The C2–C3 π bond order in the pentadienyl anion from energy bounds alone

The pentadienyl anion, C₅H₇⁻, is the planar all-trans zigzag CH₂–CH–CH–CH–CH₂, numbered 1 to 5 in that order. Its chain bonds lie in the yz plane at ±30° to +y, with the even atoms towards +z, and all its angles are 120°. Its bonds, and their symmetric copies, are C1–C2 = 1.39, C2–C3 = 1.43 and C–H = 1.09 Å. Ĥ is the Coulomb Hamiltonian of 6 π electrons (32 more are frozen) in 5 orbitals: π₁² π₂² π₃² of Hartree–Fock (RHF) in cc-pVDZ, and the 2 virtual π combinations closest to the STO-3G space. Its rounded integrals define a finite-basis problem, not the continuum one. Energies are in mEh, with totals counted from E(RHF) = −193.325 Eh. The Fock levels are π₁ −247 (31% on C3), π₂ −162 (29% each on C1 and C5), π₃ −9 (39% on C3), π₄ 455 (29% each on C2 and C4) and π₅ 594 (30% on C3). Percentages are uncertified weights of orbitals on atoms and, below, of vectors in excitations i → a of the RHF determinant (only the largest are listed).

ψ is the lowest of 28 ¹A₁ states (in C₂v), and A is the C2–C3 π bond order, ½(u†v + v†u) summed over spin, for their atomic p_x orbitals u and v, averaged over its C₂v images. Operators are projected on these states. Atomic orbitals are the valence STO-3G functions, projected on the active orbitals and Löwdin-orthogonalized. Enclose ⟨A⟩ in ψ from the concavity of the lowest energy of Ĥ + λA, using a sharp floor under the second level and these trial states, found anew at each λ in fixed orbitals: Ritz vectors in the Hartree–Fock determinant's Krylov spaces. Bounds are rounded outwards. Widths are taken from the printed bounds; other table entries, intermediate steps and diagnostics use unrounded values.

As exceptions, the worked example's bounds on ⟨A⟩, its δ, each λ* and ratios quoted in the text come from the printed numbers. The Ritz bound U is rounded up, and Temple's L down.

Shell by shell, RHF gives 2×0.2703 (π₁) + 2×0.0113 (π₃) ≈ 0.563. A's spectrum lies between A₋ = −0.71 and A₊ = 0.71. With ψ as a trial state, the lowest ¹A₁ level of Ĥ + λ(A − 0.56) obeys E₀(λ) ≤ E₀(0) + λ(⟨A⟩ − 0.56). So ⟨A⟩ is enclosed by a Ritz bound U ≥ E₀(0) and Temple's L = E − σ²/(β − E) ≤ E₀(±λ), where E and σ are a trial state's mean energy and spread. β is the second level (at λ = 0, 49% π₃ → π₅) rounded down, and is proved by an untimed Cholesky factorization after lifting the lowest state. λ is in mEh.

Krylov 4 (4 functions) has U = −37.416. At λ = 50, L = −38.2622 − 9.7101²/(287 + 38.2622) ≈ −38.553, so ⟨A⟩ ≥ 0.56 + (−38.553 + 37.416)/50 ≈ 0.537. At λ = −50, L = −37.1100 − 11.116²/(299 + 37.1100) ≈ −37.478, so ⟨A⟩ ≤ 0.56 + (−37.416 + 37.478)/50 ≈ 0.562.
λ | E | σ | β | L | ⟨A⟩
−200 | −39.073 | 16.8 | 308 | −39.883 | ≤ 0.573
−100 | −37.306 | 12.7 | 303 | −37.782 | ≤ 0.564
−50 | −37.110 | 11.1 | 299 | −37.478 | ≤ 0.562
−20 | −37.231 | 10.4 | 296 | −37.556 | ≤ 0.567
−10 | −37.313 | 10.2 | 295 | −37.627 | ≤ 0.582
0 | −37.416 | 10.1 | 293 | −37.722 | –
10 | −37.541 | 9.92 | 292 | −37.840 | ≥ 0.517
20 | −37.687 | 9.82 | 291 | −37.981 | ≥ 0.531
50 | −38.262 | 9.71 | 287 | −38.553 | ≥ 0.537
100 | −39.693 | 10.1 | 278 | −40.015 | ≥ 0.534
200 | −44.523 | 12.5 | 254 | −45.043 | ≥ 0.521

Summed over excited states, the uncertified curvature −E₀″(0) is χ = 2×0.149²/331 (49% π₃ → π₅) + 2×0.0989²/405 (45% π₂ → π₄) + 2×0.0780²/891 (24% π₁² → π₄²) + 2×0.0818²/976 (17% π₃² → π₅²) + … ≈ 0.000225. If the uncertainty δ = U − L(0) = 0.306 and χ stayed constant, ±λ would give a width of 2δ/λ + χλ, which is least, 0.023, at λ* = √(0.612/0.000225) ≈ 52. Of the actual 0.025, rounding aside, about 47% comes from curvature, 30% from the errors of L and the rest from the error of U. Upper bounds E cannot replace L: doing so at λ = ±2 would claim [0.54840, 0.54883], and miss the true 0.54923.

For each trial space, trying round λ in a range set by λ*, the excitation gap and A's spread, and with the width in units of 0.0140, the distance from RHF's 0.5632 to the uncertified true 0.5492:
trial | dimension | ms each | δ | λ* | best λ tried | lower | upper | width
RHF | 1 | <0.1 | 110 | 990 | 200, −500 | −0.10 | A₊ | 58
Krylov 2 | 2 | 0.2 | 7.7 | 260 | ±200 | 0.48 | 0.62 | 10
Krylov 4 | 4 | 0.4 | 0.31 | 52 | ±50 | 0.537 | 0.562 | 1.8
Krylov 6 | 6 | 0.5 | 0.0077 | 8.3 | ±10 | 0.5473 | 0.5512 | 0.28
Krylov 8 | 8 | 0.6 | 0.00034 | 1.7 | ±2 | 0.54883 | 0.54964 | 0.058

From Krylov 4 to Krylov 8, δ shrinks 910-fold and the width 31-fold. The RHF value, 0.563225, is first excluded by Krylov 4, and Krylov 8 proves that correlation in this space lowers ⟨A⟩ by 0.01358 to 0.01440. Of the uncertified shift, −0.0140, changes of occupation (chiefly π₁ −0.023, π₂ −0.037, π₃ −0.032, π₄ +0.057 and π₅ +0.035) supply −0.0166. The other 0.0026 is off-diagonal, A_pq times the density matrix, with its largest terms from π₁–π₃ (2×0.157×0.00984 ≈ 0.0031) and π₃–π₅ (2×0.155×(−0.00268) ≈ −0.00083).

Varying C1–C2, with new orbitals but λ kept near its best value above, Krylov 8 gives:
C1–C2 | RHF value | β − U | δ | λ | lower | upper
1.20 Å | 0.499 | 411 | 4.0×10⁻⁵ | ±1 | 0.49020 | 0.49055
1.39 Å | 0.563 | 331 | 0.00034 | ±2 | 0.54883 | 0.54964
1.50 Å | 0.592 | 292 | 0.0011 | ±5 | 0.5744 | 0.5760
1.70 Å | 0.632 | 241 | 0.0034 | ±5 | 0.6093 | 0.6117

So ⟨A⟩ rises at each step from 1.20 Å to 1.70 Å.